Which occupied and virtual blocks of T1 and T2 matter: 7 electrons in 7 orbitals of the radical cation of isopentane with its C2–H9 and C2–H10 bonds stretched to 2.70 Å

C₅H₁₂⁺, the radical cation of isopentane (SMILES CCC(C)C, with its heavy atoms numbered from the left), with its C2–H9 and C2–H10 bonds stretched from 1.10 to 2.70 Å. Bond lengths in Å: C2–C3 1.52; C3–H11 1.12. We keep 7 electrons in 7 localized ROHF/6-31G* orbitals of the doublet, and freeze the other 34. Filled in the mean field: 1 = σ(C2–C3), 2 = σ(C3–H11), 3 = σ(C2–H10). Half filled: 4 = s(H9). Empty: 5 = σ*(C2–H10), 6 = σ*(C3–H11), 7 = σ*(C2–C3).

H = Σ h_pq E_pq + ½ Σ (pq|rs)(E_pq E_rs − δ_qr E_ps), where E_pq = a_p†a_q + b_p†b_q, and a and b annihilate up and down electrons. Our bounds are for this finite model, defined by these rounded integrals, with h_pq = h_qp, (pq|rs) = (qp|rs) = (rs|pq) and all others zero. Repulsion integrals under 10 were replaced by their mean field. All energies are in millihartree.
h11 = −3286, h22 = −2909, h33 = −2576, h44 = −1652, h55 = −2007, h66 = −2027, h77 = −2406, h12 = −158, h13 = −324, h14 = 2, h15 = 163, h16 = −58, h17 = −12, h23 = −31, h24 = −11, h26 = −215, h27 = 95, h34 = −13, h35 = −409, h37 = −114, h46 = 3, h47 = −2, h56 = −14, h57 = −59, h67 = 46
(11|11) = 673, (11|22) = 399, (11|33) = 372, (11|44) = 179, (11|55) = 291, (11|66) = 395, (11|77) = 619, (22|22) = 657, (22|33) = 242, (22|44) = 137, (22|55) = 203, (22|66) = 616, (22|77) = 435, (33|33) = 481, (33|44) = 189, (33|55) = 397, (33|66) = 227, (33|77) = 362, (44|44) = 612, (44|55) = 157, (44|66) = 135, (44|77) = 175, (55|55) = 467, (55|66) = 195, (55|77) = 274, (66|66) = 630, (66|77) = 438, (77|77) = 633
(12|12) = 19, (13|13) = 30, (15|15) = 30, (16|16) = 17, (17|17) = 147, (26|26) = 152, (27|27) = 20, (35|35) = 150, (37|37) = 20, (57|57) = 13, (67|67) = 24
(11|12) = 19, (11|13) = 76, (11|15) = −70, (11|17) = 10, (11|26) = 91, (11|27) = −28, (11|35) = 99, (11|37) = 39, (11|67) = −10, (22|12) = 29, (22|13) = 35, (22|15) = −31, (22|16) = 29, (22|17) = −82, (22|24) = 14, (22|27) = −11, (22|35) = 39, (22|37) = 12, (22|57) = 16, (22|67) = −16, (33|13) = 16, (33|17) = 79, (33|26) = 18, (33|27) = −14, (33|34) = −11, (33|35) = 103, (33|37) = 12, (44|17) = 14, (44|26) = 14, (44|34) = 23, (44|35) = 31, (44|45) = −33, (55|13) = −17, (55|15) = 35, (55|17) = 49, (55|34) = −17, (55|35) = −40, (55|45) = 21, (66|12) = 19, (66|13) = 33, (66|15) = −32, (66|16) = 22, (66|17) = −97, (66|24) = 13, (66|26) = −11, (66|35) = 33, (66|37) = 10, (66|57) = 17, (77|12) = 16, (77|13) = 65, (77|15) = −66, (77|17) = −26, (77|26) = 109, (77|27) = −19, (77|35) = 107, (77|37) = 31
(12|16) = 16, (12|27) = −13, (12|67) = −15, (13|26) = 11, (13|35) = 31, (13|37) = 20, (15|26) = −14, (15|35) = −40, (15|57) = 10, (16|27) = −13, (16|67) = −18, (17|26) = −41, (17|35) = 41, (17|37) = 15, (17|57) = −24, (26|35) = 12, (27|67) = 19, (35|37) = 10, (35|45) = −14, (35|57) = −10

We want the energy E of the lowest doublet to within 0.15, using only some blocks of the three-index conditions. A block takes each factor from one class of the mean field's orbitals: occupied (o), {1,2,3}; singly occupied (s), {4}; virtual (v), {5,6,7}. The variational 2-RDM (two-electron reduced density matrix) lower bound, or bootstrap, is a semidefinite program. Its unknowns are the one- and two-body moments (expectation values), and it minimizes ⟨H⟩ under conditions that the true state meets. The moments that it finds, the minimizer, need not be those of any state. They can be taken real, and averaged over spin rotations. For an open shell, averaging over rotations makes the program smaller but the bound weaker. We start with the sum rules ⟨N⟩ = 7, ⟨E_pq N⟩ = 7⟨E_pq⟩ and ⟨S²⟩ = ¾, and with ⟨O†O⟩ ≥ 0 for every O that removes two electrons (the P condition), adds two (Q) or moves one (G). At each step we try further conditions, shortlist them, and from that list keep the cheapest that meets the target, or else the cheapest that gains at least two thirds as much as the best. A new block can be a matrix of its own, or share one with other blocks, which adds the entries between them. If it joins the last matrix that we kept, we count only the rise in cost.

For orbital 1, say, α1 = a1†a1, β1 = b1†b1, α1′ = 1 − α1, n1 = E11, m1 = 2 − n1, q1 = n1 − 1, S1 is its spin, and z1, s1 and d1 project on zero, single and double occupation. A configuration lists the number of electrons in each orbital. The upper bound comes from a trial state, here the lowest doublet eigenvector, at −12519.315. Its main configurations, with their weights rounded down, are 2221000 79.9%, 2201200 10.4%, 2211100 3.2%, 1211200 3.2%, 2021020 0.63%, 1221100 0.55%. Numbers are computed in floating point unless they are called proved. Proved bounds are rounded outwards. Unproved energies and gains can be off by 1 in their last digit, as we round them so that they add up. Working uses the printed numbers, an expectation value given without working uses the unrounded moments, and a 0 may be a small number rounded.

Step 1. P, Q and G give −12523.924, which leaves a gap of 4.609. We show a few of the moments, rounded, in units of 10⁻⁴. We mostly pick ones that differ a lot from the trial state's, or that a test below depends on.
moment | meaning | trial state | minimizer
S1·S4 | spin correlation of σ(C2–C3) and s(H9) | 9 | 131
S4·S5 | spin correlation of s(H9) and σ*(C2–H10) | −54 | −327
E31 | an electron from σ(C2–C3) to σ(C2–H10) | 1128 | 1178
E54 | an electron from s(H9) to σ*(C2–H10) | 132 | 106
E54m3 | an electron from s(H9) to σ*(C2–H10), times holes in σ(C2–H10) | 39 | −114
E54m4 | an electron from s(H9) to σ*(C2–H10), times holes in s(H9) | 44 | −92
E54n5 | an electron from s(H9) to σ*(C2–H10), times electrons in σ*(C2–H10) | −40 | −312
Against the trial state, the minimizer changes the terms of H that move no electrons by +8.39. Among the others, it saves most on moving an electron from σ(C2–C3) to σ(C2–H10) (−2.17), then an electron from s(H9) to σ*(C2–H10) (−1.86), then a pair from σ(C2–C3) to σ*(C2–C3) (−1.59).

To find the numbered tests, we scan thousands of simple three-index inequalities at the minimizer, and pick a few that it breaks, favouring short ones with a large estimated gain.

Erdahl's T1 condition is ⟨O†O + OO†⟩ ≥ 0 for any sum O of products of three annihilators. The three-body terms cancel.
(1) This tests the amplitude for moving an electron from s(H9) to σ*(C2–H10) with the T1 operators u = a3a4b4, v = a3b4a5 and w = a1b4a5, writing (u,v) for ⟨u†v + vu†⟩.
(u,u) = ⟨α3α4β4 + α3′α4′β4′⟩ = ⟨½ + ½ q4 − ½ s4 − ½ m3q4⟩ = 5000 + ½(−10) − ½(9955) − ½(−17) = 26
(v,v) = ⟨α3β4α5 + α3′β4′α5′⟩ = ⟨¼ m3 + ¼ n5 − ¼ m3q4 − ¼ m3n5 + ¼ q4n5 − ⅓ S3·S4 + ⅓ S3·S5 − ⅓ S4·S5⟩ = ¼(2938) + ¼(3455) − ¼(−17) − ¼(5450) + ¼(−58) − ⅓(63) + ⅓(−230) − ⅓(−327) ≈ 237
(w,w) = ⟨α1β4α5 + α1′β4′α5′⟩ = ⟨¼ m1 + ¼ n5 − ¼ m1q4 − ¼ m1n5 + ¼ q4n5 − ⅓ S1·S4 + ⅓ S1·S5 − ⅓ S4·S5⟩ = ¼(672) + ¼(3455) − ¼(5) − ¼(1076) + ¼(−58) − ⅓(131) + ⅓(−37) − ⅓(−327) = 800
(u,v) = ⟨a5†a4α3′ − a5†a4β4⟩ = ⟨−½ E54 + ½ E54m4 + ⅙ E54m3 + ⅙ E53E34⟩ = −½(106) + ½(−92) + ⅙(−114) + ⅙(10) ≈ −116
(u,w) = ⟨−a1†a5†a4a3⟩ = ⟨−⅙ E13E54 + ⅙ E53E14⟩ = −⅙(−171) + ⅙(105) = 46
(v,w) = ⟨−a3†a1 + a3†a1β4 + a3†a1α5⟩ = ⟨−⅙ E31 + ⅓ E31q4 + ⅙ E31n5 + ⅙ E41E34 − ⅙ E51E35⟩ = −⅙(1178) + ⅓(5) + ⅙(2184) + ⅙(−216) − ⅙(−1279) = 346.5
For O = 3u + 2v − w, (O,O) = 9(26) + 4(237) + 800 + 12(−116) − 6(46) − 4(346.5) = −1072, which is impossible. The trial state gives 137.

T2 is like T1, but for products of a creator followed by two annihilators.
(2) This tests the amplitude for moving an electron from s(H9) to σ*(C2–H10) with the T2 operators u = b5†a4b4 and v = b5†b4a5.
(u,u) = ⟨α4β4β5′ + α4′β4′β5⟩ = ⟨½ + ½ q4 − ½ s4 − ½ q4n5⟩ = 5000 + ½(−10) − ½(9955) − ½(−58) = 46.5
(v,v) = ⟨β4α5β5′ + β4′α5′β5⟩ = ⟨½ n5 − d5 − ⅔ S4·S5⟩ = ½(3455) − 1496 − ⅔(−327) = 449.5
(u,v) = ⟨−a5†a4β4 + a5†a4β5⟩ = ⟨−½ E54 + ½ E54n5 + ½ E54m4⟩ = −½(106) + ½(−312) + ½(−92) = −255
For O = 2u + v, (O,O) = 4(46.5) + 449.5 + 4(−255) = −384.5, which is impossible. The trial state gives 126.

A condition's cost is its number of Lagrange multipliers: one for an equation or inequality, and r(r + 1)/2 for each spin block with r rows, which makes 3724 for P, Q and G. Its least eigenvalue is that of its matrix at the current minimizer, in the moments' units, with a row for each distinct product of operators. Its gain is the rise in the bound when we add it and solve again.
condition | cost | least eigenvalue | gain
T1 on ooo | 37 | 7977 | 0.000
T1 on oos | 51 | 3885 | 0.000
T1 on oov | 423 | −20 | 0.421
T1 on oss | 6 | 15 | 0.000
T1 on osv | 216 | −114 | 0.060
T1 on ovv | 423 | −17 | 0.240
T1 on ssv | 6 | −2.8 | 0.000
T1 on svv | 51 | 3969 | 0.000
T1 on vvv | 37 | 7989 | 0.000
T2 on o†oo | 423 | 0.63 | 0.000
T2 on o†os | 216 | −63 | 0.019
T2 on o†ov | 1863 | −24 | 0.267
T2 on o†ss | 6 | 18 | 0.000
T2 on o†sv | 216 | 3883 | 0.000
T2 on o†vv | 423 | 8002 | 0.000
T2 on s†oo | 51 | 3888 | 0.000
T2 on s†os | 27 | 4584 | 0.000
T2 on s†ov | 216 | −88 | 0.054
T2 on s†ss | 1 | 4995 | 0.000
T2 on s†sv | 27 | 4759 | 0.000
T2 on s†vv | 51 | 4001 | 0.000
T2 on v†oo | 423 | 7967 | 0.000
T2 on v†os | 216 | 3888 | 0.000
T2 on v†ov | 1863 | −18 | 0.443
T2 on v†ss | 6 | 14 | 0.000
T2 on v†sv | 216 | −36 | 0.009
T2 on v†vv | 423 | 2.4 | 0.000
We keep T1 on oov, and the gap falls to 4.188.

Step 2.
moment | meaning | trial state | minimizer
m2n7 | holes in σ(C3–H11) times electrons in σ*(C2–C3) | 22 | 119
S1·S4 | spin correlation of σ(C2–C3) and s(H9) | 9 | 113
S4·S5 | spin correlation of s(H9) and σ*(C2–H10) | −54 | −295
E31 | an electron from σ(C2–C3) to σ(C2–H10) | 1128 | 1184
E54n5 | an electron from s(H9) to σ*(C2–H10), times electrons in σ*(C2–H10) | −40 | −307

(3) This tests the amplitude for moving an electron from s(H9) to σ*(C2–H10) with the T2 operators u = b5†a4b4, v = b1†a4b4 and w = b5†b4a5.
(u,u) = ⟨α4β4β5′ + α4′β4′β5⟩ = ⟨½ + ½ q4 − ½ s4 − ½ q4n5⟩ = 5000 + ½(−12) − ½(9954) − ½(−12) = 23
(v,v) = ⟨β1′α4β4 + β1α4′β4′⟩ = ⟨½ − ½ q4 − ½ s4 + ½ m1q4⟩ = 5000 − ½(−12) − ½(9954) + ½(15) = 36.5
(w,w) = ⟨β4α5β5′ + β4′α5′β5⟩ = ⟨½ n5 − d5 − ⅔ S4·S5⟩ = ½(3472) − 1499 − ⅔(−295) ≈ 434
(u,v) = ⟨b5†b1 − b5†b1α4 − b5†b1β4⟩ = ⟨−½ E51q4⟩ = −½(−23) = 11.5
(u,w) = ⟨−a5†a4β4 + a5†a4β5⟩ = ⟨−½ E54 + ½ E54n5 + ½ E54m4⟩ = −½(102) + ½(−307) + ½(−91) = −250
(v,w) = ⟨a4†b5†b1a5⟩ = ⟨⅙ E41n5 + ⅓ E51E45⟩ = ⅙(190) + ⅓(14) ≈ 36
For O = 3u − v + w, (O,O) = 9(23) + 36.5 + 434 − 6(11.5) + 6(−250) − 2(36) = −963.5, which is impossible. The trial state gives 201.

(4) This tests the amplitude for moving an electron from σ(C2–C3) to σ(C3–H11) with the T1 operators u = a2a6a7 and v = a1a6a7.
(u,u) = ⟨α2α6α7 + α2′α6′α7′⟩ = ⟨½ m2 − ¼ m2n6 − ¼ m2n7 + ¼ n6n7 + ⅓ S2·S6 + ⅓ S2·S7 + ⅓ S6·S7⟩ = ½(214) − ¼(373) − ¼(119) + ¼(64) + ⅓(−13) + ⅓(−6) + ⅓(−1) ≈ −6.7, which is already impossible
(v,v) = ⟨α1α6α7 + α1′α6′α7′⟩ = ⟨½ m1 − ¼ m1n6 − ¼ m1n7 + ¼ n6n7 + ⅓ S1·S6 + ⅓ S1·S7 + ⅓ S6·S7⟩ = ½(676) − ¼(94) − ¼(310) + ¼(64) + ⅓(6) + ⅓(−17) + ⅓(−1) = 249
(u,v) = ⟨−a2†a1 + a2†a1α6 + a2†a1α7⟩ = ⟨−½ E21 + ⅙ E21n6 + ⅙ E21n7 − ⅙ E61E26 − ⅙ E71E27⟩ = −½(68) + ⅙(13) + ⅙(12) − ⅙(−8) − ⅙(−13) ≈ −26.3
For O = 8u + v, (O,O) = 64(−6.7) + 249 + 16(−26.3) ≈ −601, which is impossible. The trial state gives 65.

From here on we list a block on its own only if its least eigenvalue is negative, and among the six lowest for single blocks. We try only a few shared matrices: up to five that add a block to the last matrix that we kept and, from step 3, up to two that pair new blocks of the other type, T1 or T2. Where there are more to choose from, we compare their least eigenvalues, and favour low ones. We solve with 31 conditions, and list 11.
condition | cost | least eigenvalue | gain
T1 on osv | 216 | −100 | 0.041
T1 on ovv | 423 | −16 | 0.327
T2 on o†os | 216 | −47 | 0.006
T2 on o†ov | 1863 | −14 | 0.228
T2 on s†ov | 216 | −76 | 0.034
T2 on v†sv | 216 | −43 | 0.014
T1 on oov and ooo in one matrix | 262 | −7.0 | 0.057
T1 on oov and oss in one matrix | 87 | −6.6 | 0.013
T1 on oov and osv in one matrix | 783 | −117 | 0.231
T1 on oov and ovv in one matrix | 1233 | −38 | 1.275
T1 on oov and svv in one matrix | 321 | −3.9 | 0.021
The last addition has raised the gain of T1 on ovv from 0.240 to 0.327. We keep T1 on oov and ovv in one matrix, and the gap falls to 2.913.

Step 3.
moment | meaning | trial state | minimizer
S1·S4 | spin correlation of σ(C2–C3) and s(H9) | 9 | 129
S4·S5 | spin correlation of s(H9) and σ*(C2–H10) | −54 | −226
E31 | an electron from σ(C2–C3) to σ(C2–H10) | 1128 | 1179
E54m4 | an electron from s(H9) to σ*(C2–H10), times holes in s(H9) | 44 | −79
E54n5 | an electron from s(H9) to σ*(C2–H10), times electrons in σ*(C2–H10) | −40 | −327

(5) This tests the amplitude for moving an electron from s(H9) to σ*(C2–H10) with the T1 operators u = a3a4b4, v = a3b4a5 and w = a3a4b5.
(u,u) = ⟨α3α4β4 + α3′α4′β4′⟩ = ⟨½ + ½ q4 − ½ s4 − ½ m3q4⟩ = 23
(v,v) = ⟨α3β4α5 + α3′β4′α5′⟩ = ⟨¼ m3 + ¼ n5 − ¼ m3q4 − ¼ m3n5 + ¼ q4n5 − ⅓ S3·S4 + ⅓ S3·S5 − ⅓ S4·S5⟩ = 224
(w,w) = ⟨α3α4β5 + α3′α4′β5′⟩ = ⟨¼ m3 + ¼ n5 − ¼ m3q4 − ¼ m3n5 + ¼ q4n5 + ⅓ S3·S4 − ⅓ S3·S5 − ⅓ S4·S5⟩ = 372
(u,v) = ⟨a5†a4α3′ − a5†a4β4⟩ = ⟨−½ E54 + ½ E54m4 + ⅙ E54m3 + ⅙ E53E34⟩ = −123
(u,w) = ⟨−b5†b4α3′ + b5†b4α4⟩ = ⟨½ E54 − ½ E54m4 − ⅓ E54m3 + ⅙ E53E34⟩ = 137
(v,w) = ⟨−a4†b5†b4a5⟩ = ⟨⅔ S4·S5⟩ = −151
For O = 7u + 2v − w, (O,O) = 49(23) + 4(224) + 372 + 28(−123) − 14(137) − 4(−151) = −2363, which is impossible. The trial state gives 574.

T2′ extends T2 by letting each of its two squares add its own single annihilators, on any of the same orbitals, to O.
(6) This tests the amplitude for moving an electron from s(H9) to σ*(C2–H10) with the T2′ operators u = E54a4, v = E54a5 and w = a3E34.
(u,u) = ⟨½ + ½ q4 − ½ s4 − ½ q4n5⟩ = 43
(v,v) = ⟨n5 − d5 − 2 S4·S5⟩ = 2411
(w,w) = ⟨m3 − z3 − 2 S3·S4⟩ = 1850
(u,v) = ⟨½ E54 − E54n5 − ½ E54m4⟩ = 424
(u,w) = ⟨½ E54m3 − ½ E53E34⟩ = −54
(v,w) = ⟨−¼ m3n5 + S3·S5⟩ = −1590
For O = 4u − v − w, (O,O) = 16(43) + 2411 + 1850 − 8(424) − 8(−54) + 2(−1590) = −1191, which is impossible. The trial state gives 813.

We solve with 32 conditions, and list 13.
condition | cost | least eigenvalue | gain
T1 on osv | 216 | −66 | 0.051
T2 on o†os | 216 | −35 | 0.016
T2 on o†ov | 1863 | −0.54 | 0.001
T2 on s†ov | 216 | −45 | 0.040
T2 on v†ov | 1863 | −1.7 | 0.021
T2 on v†sv | 216 | −40 | 0.016
T1 on oov, ovv and ooo in one matrix | 487 | −6.3 | 0.149
T1 on oov, ovv and oos in one matrix | 591 | −12 | 0.080
T1 on oov, ovv and osv in one matrix | 1350 | −132 | 0.930
T1 on oov, ovv and svv in one matrix | 591 | −9.3 | 0.095
T1 on oov, ovv and vvv in one matrix | 487 | −9.2 | 0.151
T2 on v†ss and v†sv in one matrix | 276 | −119 | 0.289
T2 on s†ov and v†ov in one matrix | 3294 | −81 | 0.357
The last addition has cut the gain of T2 on o†ov from 0.228 to 0.001. We keep T1 on oov, ovv and osv in one matrix, and the gap falls to 1.983.

Step 4.
moment | meaning | trial state | minimizer
S1·S4 | spin correlation of σ(C2–C3) and s(H9) | 9 | 57
S3·S4 | spin correlation of σ(C2–H10) and s(H9) | 36 | −1
S4·S5 | spin correlation of s(H9) and σ*(C2–H10) | −54 | −113
E31 | an electron from σ(C2–C3) to σ(C2–H10) | 1128 | 1149
E72 | an electron from σ(C3–H11) to σ*(C2–C3) | −172 | −142
Against the trial state, the minimizer changes the terms of H that move no electrons by +3.74. Among the others, it saves most on moving an electron from σ(C2–C3) to σ(C2–H10) (−0.82), then an electron from σ(C3–H11) to σ*(C2–C3) (−0.75), then two electrons from σ(C2–C3) and σ(C2–H10) to σ*(C2–H10) and σ*(C2–C3) (−0.70).

We solve with 31 conditions, and list 8.
condition | cost | least eigenvalue | gain
T2 on v†ov | 1863 | −1.5 | 0.016
T1 on oov, ovv, osv and ooo in one matrix | 640 | −8.2 | 0.202
T1 on oov, ovv, osv and oss in one matrix | 222 | −19 | 0.080
T1 on oov, ovv, osv and ssv in one matrix | 222 | −7.6 | 0.026
T1 on oov, ovv, osv and svv in one matrix | 780 | −7.4 | 0.051
T1 on oov, ovv, osv and vvv in one matrix | 640 | −21 | 0.258
T2 on o†ov and v†ov in one matrix | 7371 | −6.9 | 0.188
T2 on v†ov and v†vv in one matrix | 3987 | −6.0 | 0.090
We keep T1 on oov, ovv, osv and vvv in one matrix, and the gap falls to 1.725.

Step 5.
moment | meaning | trial state | minimizer
S1·S4 | spin correlation of σ(C2–C3) and s(H9) | 9 | 59
S3·S4 | spin correlation of σ(C2–H10) and s(H9) | 36 | −6
E31 | an electron from σ(C2–C3) to σ(C2–H10) | 1128 | 1146
E31q4 | an electron from σ(C2–C3) to σ(C2–H10), times excess electrons in s(H9) | −6 | 2
E53E54 | electrons from σ(C2–H10) to σ*(C2–H10) and from s(H9) to σ*(C2–H10) | 521 | 619

(7) This tests the amplitude for moving two electrons from σ(C2–H10) and s(H9) to σ*(C2–H10) with the T1 operators u = a3a4b4, v = a1a4b4 and w = a4a5b5.
(u,u) = ⟨α3α4β4 + α3′α4′β4′⟩ = ⟨½ + ½ q4 − ½ s4 − ½ m3q4⟩ = 5000 + ½(−26) − ½(9956) − ½(−18) = 18
(v,v) = ⟨α1α4β4 + α1′α4′β4′⟩ = ⟨½ + ½ q4 − ½ s4 − ½ m1q4⟩ = 5000 + ½(−26) − ½(9956) − ½(−1) = 9.5
(w,w) = ⟨α4α5β5 + α4′α5′β5′⟩ = ⟨½ − ½ q4 − ½ n5 + d5 + ½ q4n5⟩ = 5000 − ½(−26) − ½(3376) + 1467 + ½(−58) = 4763
(u,v) = ⟨−a3†a1 + a3†a1α4 + a3†a1β4⟩ = ⟨½ E31q4⟩ = ½(2) = 1
(u,w) = ⟨−a5†b5†b4a3⟩ = ⟨−½ E53E54⟩ = −½(619) = −309.5
(v,w) = ⟨−a5†b5†b4a1⟩ = ⟨−½ E51E54⟩ = −½(−140) = 70
For O = 14u − 6v + w, (O,O) = 196(18) + 36(9.5) + 4763 − 168(1) + 28(−309.5) − 12(70) = −1041, which is impossible. The trial state gives 164.

We solve with 30 conditions, and list 8.
condition | cost | least eigenvalue | gain
T2 on v†ov | 1863 | −1.2 | 0.011
T1 on oov, ovv, osv, vvv and ooo in one matrix | 705 | −5.5 | 0.152
T1 on oov, ovv, osv, vvv and oos in one matrix | 855 | −20 | 0.106
T1 on oov, ovv, osv, vvv and oss in one matrix | 246 | −14 | 0.068
T1 on oov, ovv, osv, vvv and ssv in one matrix | 246 | −3.8 | 0.017
T1 on oov, ovv, osv, vvv and svv in one matrix | 855 | −15 | 0.063
T2 on s†ov and s†vv in one matrix | 456 | −7.2 | 0.002
T2 on o†ov and v†ov in one matrix | 7371 | −5.1 | 0.134
We keep T1 on oov, ovv, osv, vvv and ooo in one matrix, and the gap falls to 1.573.

Step 6.
moment | meaning | trial state | minimizer
S1·S4 | spin correlation of σ(C2–C3) and s(H9) | 9 | 56
S3·S4 | spin correlation of σ(C2–H10) and s(H9) | 36 | −6
E72 | an electron from σ(C3–H11) to σ*(C2–C3) | −172 | −170
E54m4 | an electron from s(H9) to σ*(C2–H10), times holes in s(H9) | 44 | −29
E53E54 | electrons from σ(C2–H10) to σ*(C2–H10) and from s(H9) to σ*(C2–H10) | 521 | 625

(8) This tests the amplitude for moving two electrons from σ(C2–H10) and s(H9) to σ*(C2–H10) with the T1 operators u = a3a4b4, v = a3b4a5 and w = a4a5b5.
(u,u) = ⟨α3α4β4 + α3′α4′β4′⟩ = ⟨½ + ½ q4 − ½ s4 − ½ m3q4⟩ = 19
(v,v) = ⟨α3β4α5 + α3′β4′α5′⟩ = ⟨¼ m3 + ¼ n5 − ¼ m3q4 − ¼ m3n5 + ¼ q4n5 − ⅓ S3·S4 + ⅓ S3·S5 − ⅓ S4·S5⟩ = 162
(w,w) = ⟨α4α5β5 + α4′α5′β5′⟩ = ⟨½ − ½ q4 − ½ n5 + d5 + ½ q4n5⟩ = 4765
(u,v) = ⟨a5†a4α3′ − a5†a4β4⟩ = ⟨−½ E54 + ½ E54m4 + ⅙ E54m3 + ⅙ E53E34⟩ = −32
(u,w) = ⟨−a5†b5†b4a3⟩ = ⟨−½ E53E54⟩ = −313
(v,w) = ⟨−a4†b5†b4a3⟩ = ⟨−⅙ E53 − ⅙ E53q4 − ⅓ E43E54⟩ = 282
For O = 16u + v + w, (O,O) = 256(19) + 162 + 4765 + 32(−32) + 32(−313) + 2(282) = −685, which is impossible. The trial state gives 345.

We solve with 28 conditions, and list 7.
condition | cost | least eigenvalue | gain
T2 on v†ov | 1863 | −0.99 | 0.009
T1 on oov, ovv, osv, vvv, ooo and oos in one matrix | 930 | −16 | 0.158
T1 on oov, ovv, osv, vvv, ooo and oss in one matrix | 270 | −14 | 0.070
T1 on oov, ovv, osv, vvv, ooo and ssv in one matrix | 270 | −4.4 | 0.023
T1 on oov, ovv, osv, vvv, ooo and svv in one matrix | 930 | −9.0 | 0.066
T2 on s†ov and s†vv in one matrix | 456 | −5.6 | 0.002
T2 on o†ov and v†ov in one matrix | 7371 | −4.9 | 0.085
We keep T1 on oov, ovv, osv, vvv, ooo and oos in one matrix, and the gap falls to 1.415.

Step 7.
moment | meaning | trial state | minimizer
S1·S4 | spin correlation of σ(C2–C3) and s(H9) | 9 | 50
S3·S4 | spin correlation of σ(C2–H10) and s(H9) | 36 | 5
E54m3 | an electron from s(H9) to σ*(C2–H10), times holes in σ(C2–H10) | 39 | 17
E54m4 | an electron from s(H9) to σ*(C2–H10), times holes in s(H9) | 44 | 2
E71E53 | electrons from σ(C2–C3) to σ*(C2–C3) and from σ(C2–H10) to σ*(C2–H10) | −511 | −586
Against the trial state, the minimizer changes the terms of H that move no electrons by +2.93. Among the others, it saves most on moving two electrons from σ(C2–C3) and σ(C2–H10) to σ*(C2–H10) and σ*(C2–C3) (−0.61), then an electron from σ(C3–H11) to σ*(C2–C3) (−0.61), then an electron from σ(C2–C3) to σ(C2–H10) (−0.58).

(9) This tests the amplitude for moving an electron from s(H9) to σ*(C2–H10) with the T1 operators u = a3a4b4, v = a3a4b5 and w = a1a4b5.
(u,u) = ⟨α3α4β4 + α3′α4′β4′⟩ = ⟨½ + ½ q4 − ½ s4 − ½ m3q4⟩ = 18
(v,v) = ⟨α3α4β5 + α3′α4′β5′⟩ = ⟨¼ m3 + ¼ n5 − ¼ m3q4 − ¼ m3n5 + ¼ q4n5 + ⅓ S3·S4 − ⅓ S3·S5 − ⅓ S4·S5⟩ = 323
(w,w) = ⟨α1α4β5 + α1′α4′β5′⟩ = ⟨¼ m1 + ¼ n5 − ¼ m1q4 − ¼ m1n5 + ¼ q4n5 + ⅓ S1·S4 − ⅓ S1·S5 − ⅓ S4·S5⟩ = 807
(u,v) = ⟨−b5†b4α3′ + b5†b4α4⟩ = ⟨½ E54 − ½ E54m4 − ⅓ E54m3 + ⅙ E53E34⟩ = 74
(u,w) = ⟨a1†b5†b4a3⟩ = ⟨⅓ E13E54 + ⅙ E53E14⟩ = −10
(v,w) = ⟨−a3†a1 + a3†a1α4 + a3†a1β5⟩ = ⟨−⅓ E31 + ⅙ E31q4 + ⅓ E31n5 − ⅙ E41E34 + ⅙ E51E35⟩ = 196
For O = 15u − 4v + w, (O,O) = 225(18) + 16(323) + 807 − 120(74) + 30(−10) − 8(196) = −723, which is impossible. The trial state gives 997.

We solve with 26 conditions, and list 6.
condition | cost | least eigenvalue | gain
T2 on v†ov | 1863 | −1.3 | 0.016
T1 on oov, ovv, osv, vvv, ooo, oos and oss in one matrix | 297 | −21 | 0.073
T1 on oov, ovv, osv, vvv, ooo, oos and ssv in one matrix | 297 | −6.4 | 0.013
T1 on oov, ovv, osv, vvv, ooo, oos and svv in one matrix | 1020 | −10 | 0.072
T2 on v†ov and v†vv in one matrix | 3987 | −4.7 | 0.060
T2 on o†ov and v†ov in one matrix | 7371 | −4.7 | 0.081
We keep T1 on oov, ovv, osv, vvv, ooo, oos and oss in one matrix, and the gap falls to 1.342.

We stop here, at our limit of seven steps.

These seven additions cost 5578, and fall short of the target. For comparison, P, Q and G would leave 1.246 with all of T1 at a cost of 6958, or 0.182 with all of T2′ at a cost of 74781.

For the member of the multiplet with Sz = S, which S₊ annihilates, instead of the average over rotations, P, Q and G alone would cost 10675 and leave an energy gap of 3.595.

For the conditions that we kept, the Lagrange multipliers write H as a constant plus terms with nonnegative expectation values (a sum-of-squares certificate, too long to print). Rounding them and the trial state, checking in exact arithmetic and rounding the result outwards proves −12520.658 ≤ E ≤ −12519.315.
Evaluating the certificate in the trial state shows where the remaining gap is, rounded so as to add up: 0.054 in P, 0.102 in Q, 0.513 in G and 0.673 in T1 on oov, ovv, osv, vvv, ooo, oos and oss in one matrix.